From DQ towards DQG, one inequality at a time: triplet ZnGe at 2.9 Å, (6e, 8o)

The bond is stretched from 2.44 to 2.9 Å. H is the Coulomb Hamiltonian of 6 electrons in the 8 natural orbitals of a ³A₂ CASSCF/def2-SVP solution, with 28 inner orbitals (14 a₁, 2 a₂, 6 b₁, 6 b₂) kept full. This finite model is defined by its integrals in double precision, and its lower bounds say nothing about the continuum.

Orbitals (C2v labels; main atomic weights):
1 (a₁): Ge 4sσ
2 (a₁): σ; Zn 4s 77%, Ge 4p 16%
3 (b₁), 4 (b₂): Ge 4pπ
5 (a₁): σ; Ge 4p 59%, Zn 4p 29%
6 (b₁), 7 (b₂): Zn 4pπ
8 (a₁): σ*; Zn 4p 53%, Ge 4p 21%, non-valence 21%

The determinant Φ with occupations |22110000⟩ and unpaired spins up lies at −3852.6198 hartree. E is H's lowest triplet eigenvalue, in millihartree (mEh) from there, and −E will be called the correlation energy. Starting from the DQ lower bound, how much does each short violated inequality of type G buy?

Energy bounds are rounded outwards (lower ones down, upper ones up). The gaps and percentages that follow come from the printed numbers.

⟨H⟩ is linear in the one- and two-electron density matrices (the moments), so its minimum under conditions that every state obeys is a lower bound, here certified in interval arithmetic. The minimizing moments are called the optimum. With annihilators a, occupations n = a†a and their total N, ⟨B†B⟩ ≥ 0 for any linear combination B of monomials aa (D), a†a† (Q) or a†a (G). With S_z = S = 1, the sum rules are ⟨X(N↑ − 4)⟩ = ⟨X(N↓ − 2)⟩ = ⟨XS₊⟩ = 0 for X = 1 or a†a.

Full CI (384 ³A₂ functions) gives a state Ψ with the leading weights |22110000⟩ 0.909, |20112000⟩ 0.030, |21111000⟩ 0.010, |20110200⟩ 0.0086, |20110020⟩ 0.0086, |11111001⟩ 0.0065 and occupations 1.969, 1.869, 0.998, 0.998, 0.095, 0.025, 0.025, 0.021. Ψ proves E ≤ −48.70 and is numerically exact, so a lower bound's gap to that is its own slack. DQ gives E ≥ −283.3, a gap of 482% of the correlation energy, and DQG gives E ≥ −56.87 (17%, in 0.8 s). Each step below finds a few monomials that expose a violation in the last optimum, imposes the condition on all their combinations (a small block of its matrix), and minimizes again. Progress is given as a share of the way from DQ to DQG. Moments are uncertified, and those of the DQ optimum include the occupations 1.490, 1.214, 0.734, 0.734, 0.718, 0.400, 0.400, 0.311.

Step 1. The optimum violates G on orbitals 4 [Ge 4pπ] and 7 [Zn 4pπ]. For B = a†₇↑a₄↓, B†B = n₄↓(1−n₇↑) = n₄↓ − n₄↓n₇↑ has the mean 0.004 in Ψ, but −0.258 in that optimum. Then E ≥ −281.4, up by 1.9, and 0.8% of the way.

Step 2. The optimum violates G on orbitals 1 [Ge 4sσ], 2 [σ], 4 [Ge 4pπ] and 7 [Zn 4pπ]. Take B₁ = a†₄↑a₂↓ and B₂ = a†₁↑a₇↓.
rounded mean of | Ψ | after step 1
B₁†B₁ = n₂↓(1−n₄↑) = n₂↓ − n₂↓n₄↑ | 0.003 | 0.124
B₂†B₂ = (1−n₁↑)n₇↓ = n₇↓ − n₁↑n₇↓ | 0.001 | 0.048
B₁†B₂ = a†₂↓a₄↑a†₁↑a₇↓ = −a†₁↑a†₂↓a₇↓a₄↑ | 0.000 | −0.374
In the last column the cross term's size exceeds the Cauchy–Schwarz limit √(0.124×0.048) = 0.077. For B = B₁ + B₂, ⟨B†B⟩ = 0.124 + 0.048 − 2×0.374 = −0.576, against 0.004 in Ψ. Then E ≥ −277.1, up by 4.3, and 2.7% of the way.

Step 3. The optimum violates G on orbitals 1 [Ge 4sσ], 2 [σ], 3 [Ge 4pπ] and 6 [Zn 4pπ]. Take B₁ = a†₃↑a₂↓ and B₂ = a†₁↑a₆↓.
rounded mean of | Ψ | after step 2
B₁†B₁ = n₂↓(1−n₃↑) = n₂↓ − n₂↓n₃↑ | 0.003 | 0.081
B₂†B₂ = (1−n₁↑)n₆↓ = n₆↓ − n₁↑n₆↓ | 0.001 | −0.008
B₁†B₂ = a†₂↓a₃↑a†₁↑a₆↓ = −a†₁↑a†₂↓a₆↓a₃↑ | 0.000 | −0.317
The last column's −0.008 for B₂ is already impossible, and the cross term makes it worse. For B = B₁ + B₂, ⟨B†B⟩ = 0.081 − 0.008 − 2×0.317 = −0.561, against 0.004 in Ψ. Then E ≥ −272.8, up by 4.3, and 4.6% of the way.

Step 4. The optimum violates G on orbitals 3 [Ge 4pπ] and 6 [Zn 4pπ]. For B = a†₆↑a₃↓, B†B = n₃↓(1−n₆↑) = n₃↓ − n₃↓n₆↑ has the mean 0.004 in Ψ, but −0.207 in that optimum. Then E ≥ −271.0, up by 1.8, and 5.4% of the way.

Step 5. The optimum violates G on orbitals 1 [Ge 4sσ] and 2 [σ]. For B = a†₁↑a₂↑, B†B = (1−n₁↑)n₂↑ = n₂↑ − n₁↑n₂↑ has the mean 0.010 in Ψ, but −0.157 in that optimum. Then E ≥ −269.9, up by 1.1, and 5.9% of the way.

Step 6. The optimum violates G on orbitals 3, 4 [Ge 4pπ] and 6, 7 [Zn 4pπ]. Take B₁ = a†₇↑a₃↓ and B₂ = a†₆↑a₄↓.
rounded mean of | Ψ | after step 5
B₁†B₁ = n₃↓(1−n₇↑) = n₃↓ − n₃↓n₇↑ | 0.006 | −0.033
B₂†B₂ = n₄↓(1−n₆↑) = n₄↓ − n₄↓n₆↑ | 0.006 | −0.033
B₁†B₂ = a†₃↓a₇↑a†₆↑a₄↓ = −a†₃↓a†₆↑a₇↑a₄↓ | −0.002 | −0.152
The last column's −0.033 for B₁ is already impossible, and the cross term makes it worse. For B = B₁ + B₂, ⟨B†B⟩ = −0.033 − 0.033 − 2×0.152 = −0.370, against 0.008 in Ψ. Then E ≥ −267.8, up by 2.1, and 6.8% of the way.

Step 7. The optimum violates G on orbitals 3, 4 [Ge 4pπ] and 6, 7 [Zn 4pπ]. Take B₁ = a†₄↑a₇↓ and B₂ = a†₃↑a₆↓.
rounded mean of | Ψ | after step 6
B₁†B₁ = (1−n₄↑)n₇↓ = n₇↓ − n₄↑n₇↓ | 0.000 | −0.030
B₂†B₂ = (1−n₃↑)n₆↓ = n₆↓ − n₃↑n₆↓ | 0.000 | −0.030
B₁†B₂ = a†₇↓a₄↑a†₃↑a₆↓ = −a†₃↑a†₇↓a₆↓a₄↑ | 0.000 | 0.130
The last column's −0.030 for B₁ is already impossible, and the cross term makes it worse. For B = B₁ − B₂, ⟨B†B⟩ = −0.030 − 0.030 − 2×0.130 = −0.320, against 0.000 in Ψ. Then E ≥ −267.0, up by 0.8, and 7.2% of the way.

Step 8. The optimum violates G on orbitals 3 [Ge 4pπ] and 7 [Zn 4pπ]. For B = a†₃↑a₇↓, B†B = (1−n₃↑)n₇↓ = n₇↓ − n₃↑n₇↓ has the rounded mean 0.000 in Ψ, but −0.073 in that optimum. Then E ≥ −266.8, up by 0.2, and 7.3% of the way.

Step 9. The optimum violates G on orbitals 1 [Ge 4sσ], 2 [σ], 3 [Ge 4pπ] and 6 [Zn 4pπ]. Take B₁ = a†₃↑a₆↓ and B₂ = a†₁↑a₂↓.
rounded mean of | Ψ | after step 8
B₁†B₁ = (1−n₃↑)n₆↓ = n₆↓ − n₃↑n₆↓ | 0.000 | 0.000
B₂†B₂ = (1−n₁↑)n₂↓ = n₂↓ − n₁↑n₂↓ | 0.008 | −0.034
B₁†B₂ = a†₆↓a₃↑a†₁↑a₂↓ = a†₁↑a†₆↓a₃↑a₂↓ | 0.000 | −0.141
The last column's −0.034 for B₂ is already impossible, and the cross term makes it worse. For B = B₁ + B₂, ⟨B†B⟩ = 0.000 − 0.034 − 2×0.141 = −0.316, against 0.008 in Ψ. Then E ≥ −265.8, up by 1.0, and 7.7% of the way.

Step 10. The optimum violates G on orbitals 1 [Ge 4sσ], 2 [σ], 4 [Ge 4pπ] and 7 [Zn 4pπ]. Take B₁ = a†₁↑a₂↓ and B₂ = a†₄↑a₇↓.
rounded mean of | Ψ | after step 9
B₁†B₁ = (1−n₁↑)n₂↓ = n₂↓ − n₁↑n₂↓ | 0.008 | 0.020
B₂†B₂ = (1−n₄↑)n₇↓ = n₇↓ − n₄↑n₇↓ | 0.000 | 0.013
B₁†B₂ = a†₂↓a₁↑a†₄↑a₇↓ = a†₂↓a†₄↑a₇↓a₁↑ | 0.000 | −0.184
In the last column the cross term's size exceeds the Cauchy–Schwarz limit √(0.020×0.013) = 0.016. For B = B₁ + B₂, ⟨B†B⟩ = 0.020 + 0.013 − 2×0.184 = −0.335, against 0.008 in Ψ. Then E ≥ −264.4, up by 1.4, and 8.3% of the way.

Some later steps, taken in the same way:
step | type | the block's lowest eigenvalue | E ≥ | of the way | gap over −E
15 | G | −0.069 | −261.4 | 9.7% | 437%
20 | G | −0.094 | −259.8 | 10% | 433%
30 | G | −0.043 | −255.2 | 12% | 424%
40 | G | −0.059 | −252.1 | 14% | 418%

At step 10, withdrawing the block of step 1, 2, 3, 4, 5, 6, 7, 8, 9 or 10 would cost 1.8, 1.7, 1.7, 1.6, 0.9, 2.1, 0.2, 0.3, 1.6 or 1.4 mEh. After step 40, the whole matrix still has an eigenvalue of −1.0 in G.